Temple and Schur bounds for Cu₄Fe as a 5-site fragment of the triangular lattice

Sites 1, 2, 3, 5 are Cu²⁺ (s = 1/2); site 4 is Fe³⁺ (s = 5/2). H = Σ J Sᵢ·Sⱼ over 5 bonds (model values, cm⁻¹):
J = 100 on 2–5
J = 50 on 4–5
J = 40 on 1–4, 3–4
J = −10 on 1–3
Bound E(S), the lowest energy of total spin S, and find the ground state's spin.

Bounds are rounded outwards (lower ones down, upper ones up), and the squared elements w and the terms of Schur's sum are rounded up. Errors and differences come from the printed numbers.

With S(…) summing spins, H is H₀ = −10 S₁·S₃ + 40 S(1,3,5)·S₄ plus V = 100 S₂·S₅ + 10 S₄·S₅. If S(1,3), S(1,3,5) and S(1,3,4,5) have spins a, b and c, H₀ has Kambe's levels ε = −5 a(a+1) − 20 b(b+1) + 20 c(c+1) − 167.5. Piece by piece,
  10 S₅·S(2,4) ≥ −10×(1/2)×(3 + 1) = −20
  90 S₂·S₅ ≥ −90×(1/2)×(1/2 + 1) = −67.5
Pairs in several pieces get their full J: 90 + 10 = 100 on 2–5. So V ≥ −20 − 67.5 = −87.5.

By Weyl, a sector's nth level is at least its nth ε − 87.5; ρ is this bound for n = 2. Its first Kambe state has ⟨H⟩ = η ≥ E, where each bond of V adds J × projection factors × the dot product of the groups it joins. V's squared elements w to other states follow from 6j symbols, and only nonzero ones are listed. Temple gives E ≥ η − Σw/(ρ − η) if η < ρ. The Schur complement gives E ≥ L if L < ρ and Σ w/(ε − 87.5 − L) ≤ η − L.

S = 3/2, 4 multiplets: (a, b, c) = (1, 3/2, 1) at ε = −212.5, (1, 3/2, 2) at −132.5, (1, 1/2, 2) at −72.5, (0, 1/2, 2) at −62.5.
  η = −212.5 + 100×(−1/4)×(1/2) + 10×(1/3)×(−21/4) = −242.5, and ρ = −220.
  To (1, 3/2, 2) at −132.5: w = 100²×7/64 < 1094
  To (1, 1/2, 2) at −72.5: w = 100²×1/8 = 1250
  Temple: E ≥ −242.5 − 2344/22.5 ≥ −346.7, worse than Weyl's −300.
  Schur: L = −273.9 works, as 1094/53.9 + 1250/113.9 ≤ 20.3 + 10.98 = 31.28 ≤ 31.4.

S = 1/2, 1 multiplet: (a, b, c) = (1, 3/2, 1) at ε = −212.5.
  η = −212.5 + 100×(−1/4)×(−1) + 10×(1/3)×(−21/4) = −205, which is E.

S = 5/2, 6 multiplets: (a, b, c) = (1, 3/2, 2) at ε = −132.5, (1, 1/2, 2) at −72.5, (0, 1/2, 2) at −62.5, (1, 3/2, 3) at −12.5, …
  η = −132.5 + 100×(1/36) + 10×(1/3)×(−13/4) = −1265/9, between −140.556 and −140.555, and ρ = −160.
  To (1, 1/2, 2) at −72.5: w = (100 + 6×10)²×7/162 < 1106.2
  To (1, 3/2, 3) at −12.5: w = 100²×8/81 < 987.66
  To (1, 1/2, 3) at 47.5: w = 100²×5/162 < 308.65
  Temple fails, as η ≥ ρ.
  Schur: L = −190.2 works, as 1106.2/30.2 + 987.66/90.2 + 308.65/150.2 ≤ 36.63 + 10.95 + 2.055 = 49.635 ≤ 49.644.

Diagonalization certifies −261.2075 ≤ E(3/2) ≤ −261.2074. Errors from that upper end, relative to η − E ≈ −242.5 + 261.2074 = 18.7074, with Schur and Ritz keeping the lowest Kambe states exactly:
  Weyl: ≥ −300 (207%)
  Temple: ≥ −346.7 (457%)
  1 state: ≥ −273.9 (68%), ≤ −242.5 (100%)
  2 states: ≥ −267.4 (33%), ≤ −252.8 (45%)
  3 states: ≥ −261.2075 (<0.01%), ≤ −261.2074 (<0.01%)
Second-order perturbation theory, −242.5 − 1094/80 − 1250/140 ≈ −265.1, is too low by 21% of η − E.

For other spins Weyl gives E(7/2) ≥ −100 from (1, 3/2, 3), E(9/2) ≥ 60 from (1, 3/2, 4). So S = 3/2 is lowest, by between −205 + 261.2074 = 56.2074 and −205 + 261.2075 = 56.2075 cm⁻¹.